Bounds on the Coulomb energies of Ar¹⁶⁺ in its 2³S state

Ar¹⁶⁺ has H = −½∇₁² − ½∇₂² − 18/r₁ − 18/r₂ + 1/r₁₂, in atomic units, in the continuum, with a fixed nucleus. ψ is its lowest ³S state, 2³S. Enclose ⟨1/r₁ + 1/r₂⟩ and ⟨1/r₁₂⟩, using Hylleraas trial functions φ: exponentials times polynomials in r₁, r₂ and r₁₂, integrated in interval arithmetic. Bounds are rounded outwards. Widths are taken from the printed bounds; other table entries, intermediate steps and diagnostics use unrounded values.

Temple's L is rounded down. The table's values of τ are rounded up.

Dropping the repulsion lowers every level, so the second ³S level of Ar¹⁶⁺ is above the bare 1s3s energy, β = −162(1 + 1/9) = −180. The 286-term function has the energy U = −199.1649749697 and variance 2.37×10⁻⁶, so Temple gives L = U − 2.37×10⁻⁶/19.16 ≈ −199.164975094.

φ = exp(−17.5r₁ − 5r₂) − (1 ↔ 2) has E ≈ −197.4748, so by Eckart its angle to the 2³S state has tan θ ≤ τ = √((E − L)/(β − E)) = √(1.6901/17.475) ≈ 0.3110. Expanding ⟨ψ|A|φ⟩ about either state shows that their means differ by at most τ(Δ + Δ_ψ), with Δ and Δ_ψ the standard deviations of A in φ and ψ. For A ≥ 0, Cauchy–Schwarz also gives Weinhold's ⟨A⟩ ≥ (a − τΔ)²/(a(1 + τ²)). By the virial theorem, ψ's kinetic energy is ⟨T⟩ ≤ −L = 199.2.

For A = 1/r₁ + 1/r₂, φ's direct term is 45/2 and its exchange term −7.435, over a norm of 1 − 0.3305, so the mean is a ≈ 22.50, with Δ = 19.23. Hardy's inequality gives A² ≤ 16T, so with the lower bound found next Δ_ψ² ≤ 3187 − 11.05², and ⟨A⟩ ≤ 22.50 + 0.3110×(19.23 + 55.36) ≈ 45.70. From below, ⟨A⟩ ≥ (22.50 − 0.3110×19.23)²/(22.50×1.0967) ≈ 11.05.

For A = 1/r₁₂, φ's direct term is 3325/729 and its exchange term −2.323, over a norm of 1 − 0.3305, so the mean is a ≈ 3.342, with Δ = 1.876. Hardy's inequality, for a function odd in the relative coordinate, gives A² ≤ 4T/9, so with the lower bound found next Δ_ψ² ≤ 88.52 − 2.075², and ⟨A⟩ ≤ 3.342 + 0.3110×(1.876 + 9.177) ≈ 6.780. From below, ⟨A⟩ ≥ (3.342 − 0.3110×1.876)²/(3.342×1.0967) > 2.075.

Each row takes the same L, and all terms up to a total degree, with the exponents (18, 8.5) from degree 1 and (20, 11) from degree 6. The coefficients minimize E, but at degree 1 they are then rounded to two digits:
degree | terms | seconds | E − L | τ | ⟨1/r₁ + 1/r₂⟩ in φ | in ψ | ⟨1/r₁₂⟩ in φ | in ψ
0 | 1 | 0.70 (mostly shared set-up) | 1.69 | 0.311 | 22.50 | [11.0, 45.7] | 3.342 | [2.07, 6.78]
1 | 4 | 0.16 | 0.00421 | 0.0149 | 22.26 | [21.6, 23.4] | 3.268 | [3.22, 3.43]
2 | 10 | 0.20 | 2.13×10⁻⁵ | 0.00106 | 22.31 | [22.27, 22.39] | 3.287 | [3.283, 3.299]
3 | 20 | 0.23 | 3.99×10⁻⁶ | 0.000457 | 22.31 | [22.294, 22.345] | 3.287 | [3.2856, 3.2918]
4 | 35 | 0.41 | 1.19×10⁻⁶ | 0.000250 | 22.312 | [22.302, 22.330] | 3.2870 | [3.2862, 3.2897]
6 | 84 | 2.1 | 2.60×10⁻⁷ | 0.000117 | 22.312 | [22.307, 22.321] | 3.2870 | [3.2866, 3.2883]
8 | 165 | 5.2 | 1.25×10⁻⁷ | 8.09×10⁻⁵ | 22.312 | [22.3090, 22.3178] | 3.2870 | [3.2867, 3.2879]
10 | 286 | 18 | 1.24×10⁻⁷ | 8.04×10⁻⁵ | 22.312 | [22.3090, 22.3178] | 3.2870 | [3.2867, 3.2879]

The last intervals are 0.039% and 0.037% of their middles wide. From degree 8 on, most of E − L is Temple's own gap U − L, so that only a better L would help much. The largest function's spreads are 18.8 and 1.56, against the bounds on Δ_ψ of 51.9 and 8.82. What follows uses the last row. The virial theorem also ties the two: 18⟨1/r₁ + 1/r₂⟩ = ⟨1/r₁₂⟩ − 2E₀. That puts ⟨1/r₁ + 1/r₂⟩, which is −dE₀/dZ, in [22.312036, 22.312103], 130 times narrower than the direct interval.